Self-gravitating matter in 3D: 10 fermions (6 up, 4 down)

In the 3D continuum, with ħ = G = m = 1, 10 fermions (6 up, 4 down) have H = Σ pᵢ²/2 − Σ 1/rᵢⱼ, with 45 pairs. Bound the lowest energy E at zero total momentum.

Final and intermediate bounds are rounded outwards (lower ones down, upper ones up). Gaps come from the printed bounds.

1. Pairs. Since Σ pᵢ² = Σ (pᵢ − pⱼ)²/10, H is 1/5 of a sum over pairs of −∇² − 5/r, whose lowest even and odd levels are −25/4 and −25/16. Ignoring the Pauli principle, E ≥ −9·(25/4) = −56.25.
The swaps of internal states sum to at least the total content (column − row) of the Young diagram with rows 6, 4, which is 15 + 2 = 17. So on average at least 31 pairs are odd in space, and E ≥ −(1/5)(14·(25/4) + 31·(25/16)) = −435/16 ≥ −27.19.

2. Each particle as a nucleus. Following Lévy-Leblond, H = Σᵢ Σⱼ (pⱼ²/18 − 1/(2rᵢⱼ)) over j ≠ i. For each i the other 9 are independent fermions with levels −9/(8n²), where n = 1, 2, 3, … has 1, 4, 9, … orbitals.
For six choices of i they fill the shells as 2, 7, and Σ 1/n² = 2 + 7/4 = 15/4.
For four choices of i they fill the shells as 2, 6, 1, and Σ 1/n² = 2 + 6/4 + 1/9 = 65/18.
So E ≥ −(9/8)·(6·(15/4) + 4·(65/18)) = −665/16 ≥ −41.57.

3. A determinant. Fill the unit oscillator's orbitals, labelled by Cartesian quanta: (0,0,0) (1,0,0) (0,1,0) (0,0,1) (2,0,0) (0,2,0) for spin up; (0,0,0) (1,0,0) (0,1,0) (0,0,1) for spin down. The pair distribution follows from the form factors ⟨a|e^(ik·r)|b⟩, quoted without e^(−x/2), where x = k²/2. Each mode contributes the Laguerre polynomial Lₙ(y) on the diagonal, and the squared modulus (m!/n!)y^(n−m)[Lₘ^(n−m)(y)]² between m < n quanta, with y half the square of that component of k.
Averaged over directions, the square of the diagonal form factors' sum is 100 − 200x/3 + 232x²/15 − 52x³/35 + 19x⁴/315.
Exchange removes the sum of all squared moduli, 6 + 1.8x² − 6x³/35 + 19x⁴/315 (spin up) and 4 + x² (spin down).
Halving the rest, Σ⟨e^(ik·rᵢⱼ)⟩ = (45 − 100x/3 + 19x²/3 − 23x³/35)e^(−x). By Fourier transformation, xʲe^(−x) adds to ⟨rˢ⟩ the Gaussian's value times (−s/2)(1 − s/2)…(j − 1 − s/2).
In Σ⟨1/rᵢⱼ⟩ the powers of x count as 1, 1/2, 3/4, 15/8 times √(2/π), which gives (45 − 50/3 + 19/4 − 69/56)·√(2/π) ≥ 25.413.
No particle can lose a quantum, so the centre of mass is in its ground state, and the relative motion has the oscillator energy 10 + 27/2 = 47/2, half of it kinetic.
The best dilation gives E ≤ −25.413²/47 ≤ −13.74. Jensen's inequality with Σ⟨rᵢⱼ²⟩ = 235 would have given only −45³/(235·47) ≤ −8.25.

Result: −27.19 ≤ E ≤ −13.74. Relative to the trial state's total binding, 13.74, the gaps are 309% (pairs), 97.9% (even and odd pairs) and 203% (Lévy-Leblond). As bosons in one Gaussian, the 10 would reach −(45·√(2/π))²/27 ≤ −47.74, so the Pauli principle costs at least 20.55.

Second case. With ħ = G = m = 1, 10 fermions (5 up, 5 down) have H = Σ pᵢ²/2 − Σ 1/rᵢⱼ, with 45 pairs.

1. Pairs. Since Σ pᵢ² = Σ (pᵢ − pⱼ)²/10, H is 1/5 of a sum over pairs of −∇² − 5/r, whose lowest even and odd levels are −25/4 and −25/16. Ignoring the Pauli principle, E ≥ −9·(25/4) = −56.25.
The swaps of internal states sum to at least the total content (column − row) of the Young diagram with rows 5, 5, which is 10 + 5 = 15. So on average at least 30 pairs are odd in space, and E ≥ −(1/5)(15·(25/4) + 30·(25/16)) = −225/8 ≥ −28.13.

2. Each particle as a nucleus. Following Lévy-Leblond, H = Σᵢ Σⱼ (pⱼ²/18 − 1/(2rᵢⱼ)) over j ≠ i. For each i the other 9 are independent fermions with levels −9/(8n²), where n = 1, 2, 3, … has 1, 4, 9, … orbitals.
For ten choices of i they fill the shells as 2, 7, and Σ 1/n² = 2 + 7/4 = 15/4.
So E ≥ −(9/8)·(10·(15/4)) = −675/16 ≥ −42.19.

3. A determinant. Fill the unit oscillator's orbitals, labelled by Cartesian quanta: (0,0,0) (1,0,0) (0,1,0) (0,0,1) (2,0,0) for both spins. The squared form factors between different orbitals average to x/3 for (0,0,0)(1,0,0), (0,0,0)(0,1,0), (0,0,0)(0,0,1); x²/10 for (0,0,0)(2,0,0); x²/15 for (1,0,0)(0,1,0), (1,0,0)(0,0,1), (0,1,0)(0,0,1); 2x/3 − 0.4x² + x³/14 for (1,0,0)(2,0,0); x³/70 for (0,1,0)(2,0,0), (0,0,1)(2,0,0).
Averaged over directions, the square of the diagonal form factors' sum is 100 − 200x/3 + 248x²/15 − 68x³/35 + x⁴/9.
Exchange removes the sum of all squared moduli, 5 + 1.4x² − 3x³/35 + x⁴/36 (each spin).
Halving the rest, Σ⟨e^(ik·rᵢⱼ)⟩ = (45 − 100x/3 + 103x²/15 − 31x³/35 + x⁴/36)e^(−x).
In Σ⟨1/rᵢⱼ⟩ the powers of x count as 1, 1/2, 3/4, 15/8, … times √(2/π), which gives (45 − 50/3 + 5.15 − 93/56 + 35/192)·√(2/π) ≥ 25.536.
No particle can lose a quantum, so the centre of mass is in its ground state, and the relative motion has the oscillator energy 10 + 27/2 = 47/2, half of it kinetic.
The best dilation gives E ≤ −25.536²/47 ≤ −13.87. Jensen's inequality with Σ⟨rᵢⱼ²⟩ = 235 would have given only −45³/(235·47) ≤ −8.25.

Result: −28.13 ≤ E ≤ −13.87. Relative to the trial state's total binding, 13.87, the gaps are 306% (pairs), 103% (even and odd pairs) and 204% (Lévy-Leblond). As bosons in one Gaussian, the 10 would reach −(45·√(2/π))²/27 ≤ −47.74, so the Pauli principle costs at least 19.61.

Third case. With ħ = G = m = 1, 10 fermions with 4, 3 and 3 in three internal states have H = Σ pᵢ²/2 − Σ 1/rᵢⱼ, with 45 pairs.

1. Pairs. Since Σ pᵢ² = Σ (pᵢ − pⱼ)²/10, H is 1/5 of a sum over pairs of −∇² − 5/r, whose lowest even and odd levels are −25/4 and −25/16. Ignoring the Pauli principle, E ≥ −9·(25/4) = −56.25.
The swaps of internal states sum to at least the total content (column − row) of the Young diagram with rows 4, 3, 3, which is 6 + 0 − 3 = 3. So on average at least 24 pairs are odd in space, and E ≥ −(1/5)(21·(25/4) + 24·(25/16)) = −33.75.

2. Each particle as a nucleus. Following Lévy-Leblond, H = Σᵢ Σⱼ (pⱼ²/18 − 1/(2rᵢⱼ)) over j ≠ i. For each i the other 9 are independent fermions with levels −9/(8n²), where n = 1, 2, 3, … has 1, 4, 9, … orbitals.
For ten choices of i they fill the shells as 3, 6, and Σ 1/n² = 3 + 6/4 = 9/2.
So E ≥ −(9/8)·(10·(9/2)) = −405/8 ≥ −50.63.

3. A determinant. Fill the unit oscillator's orbitals, labelled by Cartesian quanta: (0,0,0) (1,0,0) (0,1,0) (0,0,1) for one internal state; (0,0,0) (1,0,0) (0,1,0) for two internal states. The squared form factors between different orbitals average to x/3 for (0,0,0)(1,0,0), (0,0,0)(0,1,0), (0,0,0)(0,0,1); x²/15 for (1,0,0)(0,1,0), (1,0,0)(0,0,1), (0,1,0)(0,0,1).
Averaged over directions, the square of the diagonal form factors' sum is 100 − 140x/3 + 5.8x².
Exchange removes the sum of all squared moduli, 4 + x² (one internal state) and 3 + 8x²/15 (each of two internal states).
Halving the rest, Σ⟨e^(ik·rᵢⱼ)⟩ = (45 − 70x/3 + 28x²/15)e^(−x).
In Σ⟨1/rᵢⱼ⟩ the powers of x count as 1, 1/2, 3/4 times √(2/π), which gives (45 − 35/3 + 1.4)·√(2/π) ≥ 27.713.
No particle can lose a quantum, so the centre of mass is in its ground state, and the relative motion has the oscillator energy 7 + 27/2 = 41/2, half of it kinetic.
The best dilation gives E ≤ −27.713²/41 ≤ −18.73. Jensen's inequality with Σ⟨rᵢⱼ²⟩ = 205 would have given only −45³/(205·41) ≤ −10.84.

Result: −33.75 ≤ E ≤ −18.73. Relative to the trial state's total binding, 18.73, the gaps are 200% (pairs), 80.2% (even and odd pairs) and 170% (Lévy-Leblond). As bosons in one Gaussian, the 10 would reach −(45·√(2/π))²/27 ≤ −47.74, so the Pauli principle costs at least 13.99.